Three proposed lower bounds for masses 2, 1 and 1 and charges −1, −1/2 and 5

In the 3D continuum (ħ = 1), three particles with masses 2, 1 and 1 and charges −1, −1/2 and 5 have
H = p₁²/4 + p₂²/2 + p₃²/2 + 1/(2r₁₂) − 5/r₁₃ − 5/(2r₂₃).
E is the bottom of the spectrum at zero total momentum, with no exchange symmetry imposed.
Test these claims.
(a) With reduced masses 2/3 and 1/2, the cross term p₁·p₂ vanishes for s orbitals and the repulsion is positive, so E ≥ −25/3 − 25/16.
(b) p₃² = (p₁ + p₂)² ≤ 2p₁² + 2p₂² decouples the particles, with masses 0.4 and 1/3. Dropping the repulsion, E ≥ −0.4·5²/2 − (1/3)·(5/2)²/2.
(c) Particle 1 has at least −25/3, and screens particle 2's attraction from 5/2 to 2, so E ≥ −25/3 − (1/2)·2²/2.

Final and intermediate bounds are rounded outwards (lower ones down, upper ones up) unless marked otherwise, with their coefficients rounded in the safe direction. The gap comes from the printed bounds.

1. A trial state. Any state's mean energy bounds E from above. Put r₁₂ = x + y, r₁₃ = x + z, r₂₃ = y + z, with volume r₁₂r₁₃r₂₃ dx dy dz. For the weight exp(−αx − βy − γz), let Π = αβγ. In units of 1/Π³, the overlap (the integral of 1) is 2(α + β + γ)(αβ + αγ + βγ) − 4Π, and the integral of 1/r₁₂ is 2α²β² + (α + β + γ)Π. By parts, ψ = e^(−F) has ⟨p²⟩ = ⟨∇²F⟩/2. Take ψ = exp(−3r₁₂/2 − 7r₁₃ − 3r₂₃/2).
ψ² has (α, β, γ) = (17, 6, 17), Π = 1734 and overlap 2·40·493 − 4·1734 = 32504. 1/r₁₂ gives 2·102² + 69360 = 90168, 1/r₁₃ gives 2·289² + 69360 = 236402 and 1/r₂₃ gives 2·102² + 69360 = 90168.
Then p₁² gives (3/2)·90168 + 7·236402 = 1790066, p₂² gives (3/2)·90168 + (3/2)·90168 = 270504 and p₃² gives 7·236402 + (3/2)·90168 = 1790066. The kinetic energy is (1/4)·1790066 + (1/2)·270504 + (1/2)·1790066 = 2955603/2 and the net attraction is −(1/2)·90168 + 5·236402 + (5/2)·90168 = 1362346.
Multiplying the exponents by λ gives ⟨H⟩ ≤ 45.4653λ² − 41.9131λ. At λ ≈ 0.4609, E ≤ −41.9131²/(4·45.4653) ≤ −9.6596.

2. A bound that holds. Since p₃² = (p₁ + p₂)² = 0.3p₁² − 3p₂²/7 + (10/7)(0.7p₁ + p₂)², the kinetic energy is at least that of masses 5/4 and 7/4 around a fixed centre. Without 1/(2r₁₂) the ground state is exp(−25r₁₃/4 − 35r₂₃/8), at −125/8 − 175/32 = −675/32, and the next level is 525/128 higher. The bare ground state has ⟨r₁₂⟩ = 3/(25/2) + 3/(35/4) − (3·(25/4)² + 7·(25/4)·(35/8) + 3·(35/8)²)/(2·(85/8)³) ≤ 0.4303, so by Cauchy–Schwarz 1/(2r₁₂) is at least (1/2)/0.4303 times its projector. That lifts this one state and leaves the next level where it is.
E ≥ −675/32 + min((1/2)/0.4303, 525/128) ≥ −19.9318.

3. The claims.
(a) comes to about −9.8958, which the bounds here don't decide. The argument fails. The term p₁·p₂ takes both signs, and a correlated state can make it negative.
(b) comes to −6.0417 (rounded down), and is false: the trial state lies at least 3.6179 below it. That raises the kinetic energy, where a lower bound has to lower it.
(c) comes to −9.3334 (rounded down), and is false: the trial state lies at least 0.3262 below it. By Newton's theorem 1/(2r₂₃) is the most that a spherical cloud can repel, so this is an upper bound.

Result: −19.9318 ≤ E ≤ −9.6596. The gap is 106% of the trial state's total binding, 9.6596.